Bounds on ground-state correlations in the t–J–V model on the dice lattice at n = 5/6

Spin-½ electrons move on an infinite two-dimensional lattice with sites A, B and C in each cell, and the operators c are projected so that no site is doubly occupied. Each cell's bonds, with the far end's cell offset in brackets, are A–B, B–A(1,0), C–A(1,0), B–A(0,1), C–A(0,1), C–A(1,1). Coordination numbers are 6 for A, and 3 for B and C.

  H = Σ_bonds [−t T_ij + V n_i n_j + J(S_i·S_j − (1/4) n_i n_j)],

with T_ij = Σ_σ (c†_iσ c_jσ + h.c.), n_i = n_i↑ + n_i↓ and S_i the spin at i. Here t = 1, V = 1 and J = 0.3. There are n = 5/6 electrons per site, or 5/2 per cell, and e is the ground-state energy per site. What can be proved about ⟨n(A00) n(B00)⟩ and ⟨T(A00,B00)⟩ and about other local means, in any ground state averaged over the translations and point symmetries of H? Sites are named by position, so B10 is site B of cell (1,0).

Bounds and proved ranges are rounded outwards (lower ends down, upper ends up), and a tiny safety margin can shift even round values. Percentages and ratios come from the printed numbers.

Averaging also over spin rotations changes none of the means bounded here. The state's expectation values (moments) have the given density, and obey four more kinds of constraint. Minimizing and maximizing a mean over all symmetric moments that do so is a semidefinite program, whose dual certifies the range.

Positivity: ⟨O†O⟩ ≥ 0 for every O on one bond, and for all linear combinations of the following. Operators are taken from windows: those of radius 0 to 5, counted in bonds, around the sites A00 B00 hold 2, 9, 20, 36, 56 and 81 sites. The largest supplies c_i. That of radius 1 supplies S_i; n_i; c†_i c_j; c_i c_j; ñ_i c_j; S_i c_j. Here a pair i, j is a bond; ñ_i = n_i − 2/3. Adjoints and all spin components are included. Positivity is also imposed for all O on the sites B00 C00 A01 B01 A10. These involve 849 moments and give e ≥ 0.459.

Energy: a ground state lies below every trial state. Uncorrelated sites, filled at random, have energy 185/144. A Fermi sea with one fixed spin direction on each site in a doubled cell (a net spin of 0.25 per site, densities that differ by up to 0.81 on equivalent sites) gives e ≤ 0.654. Separate strips holding 8/9 of the bonds, in matrix-product states of bond dimension 120, give e ≤ 0.606. So the moments' energy is held below 0.606.

Stationarity: ⟨[H, O]⟩ = 0 for every number-conserving O. A search among O of low degree gave eight independent equations with no new moments, raising the bound to 0.460. An example follows. We write S_ij = ½ c†_i σ c_j + h.c. (σ being the Pauli matrices).
O = Σ_σ c†_iσ c_jσ − h.c., with i = B11, j = A11, gives after merging equivalent terms
  −2⟨n(A11)⟩ + 2⟨n(B11)⟩ − 2⟨T(A11,A12)⟩ + 2⟨T(B01,B11)⟩ + 2⟨T(C01,B11)⟩ + ⟨T(C00,B11)⟩ + 1.85⟨n(A11) T(B11,A12)⟩ + ⟨n(B11) T(A11,A12)⟩ + 0.6⟨S(A11)·S(B11,A12)⟩ − 4⟨S(B11)·S(A11,A12)⟩ − 1.85⟨n(B01) T(A11,B11)⟩ − ⟨n(A11) T(B01,B11)⟩ − 0.6⟨S(B01)·S(A11,B11)⟩ + 4⟨S(A11)·S(B01,B11)⟩ − 1.85⟨n(C01) T(A11,B11)⟩ − ⟨n(A11) T(C01,B11)⟩ − 0.6⟨S(C01)·S(A11,B11)⟩ + 4⟨S(A11)·S(C01,B11)⟩ − 0.925⟨n(C00) T(A11,B11)⟩ − 0.5⟨n(A11) T(C00,B11)⟩ − 0.3⟨S(C00)·S(A11,B11)⟩ + 2⟨S(A11)·S(C00,B11)⟩ = 0.
Without stationarity, the moments found at the lowest and highest ⟨n(A00) n(B00)⟩ make it 1.18 and −1.06.

Stability: the state is a ground state of H − μN for some chemical potential μ, so ⟨O†[H − μN, O]⟩ ≥ 0. This is imposed for linear combinations of one-site operators from the window of radius 1. Since μ is unknown, they have to conserve N. For Hermitian O it is the sum rule ⟨[O, [H, O]]⟩ ≥ 0:
  O = n(A00) gives 6⟨T(A00,B00)⟩ ≥ 0;
  O = Sᶻ(A00) gives 1.5⟨T(A00,B00)⟩ − 1.2⟨S(A00)·S(B00)⟩ ≥ 0.

The table has the proved ranges as constraints are added, and then as some are weakened again.
constraints | ⟨n(A00) n(B00)⟩ | ⟨T(A00,B00)⟩ | seconds
single bonds and energy | 0.501 to 0.734 | 0.047 to 0.354 | <0.1
positivity and energy | 0.515 to 0.678 | 0.122 to 0.304 | 9
+ stationarity | 0.539 to 0.650 | 0.142 to 0.281 | 7
+ stability | 0.539 to 0.650 | 0.142 to 0.281 | 6
all four, with the mean-field ceiling 0.654 | 0.529 to 0.667 | 0.110 to 0.281 | 6
no energy ceiling | 0.499 to 0.834 | −0.001 to 0.281 | 4
no energy ceiling and no stability | 0.499 to 0.834 | −0.289 to 0.281 | 6
For ⟨n(A00) n(B00)⟩, stationarity narrows the range by 32%. With no ceiling it is 3.0 times as wide. For ⟨T(A00,B00)⟩, stationarity narrows the range by 24%. With no ceiling it is 2.0 times as wide, and there stability cuts 51% of the range.

With all constraints, the proved ranges are these, beside uncertified values.
mean | bonds apart | proved range | best trial state | mean field
⟨n(B00)⟩ | 0 | 0.874 to 0.966 | 0.937 | 0.951
⟨n(A00)⟩ | 0 | 0.568 to 0.752 | 0.625 | 0.597
⟨T(A00,B00)⟩ | 1 | 0.142 to 0.281 | 0.194 | 0.158
⟨T(C00,B11)⟩ | 2 | −0.283 to 0.256 | −0.004 | −0.030
⟨T(B00,B10)⟩ | 2 | −0.213 to 0.140 | −0.004 | −0.026
⟨T(C00,B10)⟩ | 2 | −0.209 to 0.194 | −0.029 | −0.059
⟨T(A00,A01)⟩ | 2 | −0.368 to 0.398 | 0.055 | 0.010
⟨S(A00)·S(B00)⟩ | 1 | −0.223 to 0.104 | −0.114 | −0.099
⟨S(C00)·S(B10)⟩ | 2 | −0.441 to 0.233 | 0.049 | 0.226
⟨S(B00)·S(B10)⟩ | 2 | −0.342 to 0.234 | −0.002 | 0.226
⟨S(C00)·S(B11)⟩ | 2 | −0.681 to 0.250 | −0.014 | 0.226
⟨S(A00)·S(A01)⟩ | 2 | −0.235 to 0.145 | 0.002 | 0.011
⟨n(A00) n(B00)⟩ | 1 | 0.539 to 0.650 | 0.574 | 0.556
⟨n(C00) n(B11)⟩ | 2 | 0.698 to 0.939 | 0.878 | 0.905
⟨n(B00) n(B10)⟩ | 2 | 0.749 to 0.934 | 0.878 | 0.905
⟨n(A00) n(A01)⟩ | 2 | 0.219 to 0.589 | 0.373 | 0.302

The sign of the spin correlation is left open for ⟨S(A00)·S(B00)⟩, ⟨S(C00)·S(B10)⟩, ⟨S(B00)·S(B10)⟩, ⟨S(C00)·S(B11)⟩ and ⟨S(A00)·S(A01)⟩. The ranges prove, for instance, ⟨n(B00)⟩ > ⟨n(A00)⟩, ⟨n(C00) n(B11)⟩ > ⟨n(A00) n(A01)⟩ and ⟨n(B00) n(B10)⟩ > ⟨n(A00) n(A01)⟩. They exclude none of the mean-field values. The energy itself is known to 22% of the 0.679 gained over the uncorrelated sites: 0.460 ≤ e ≤ 0.606.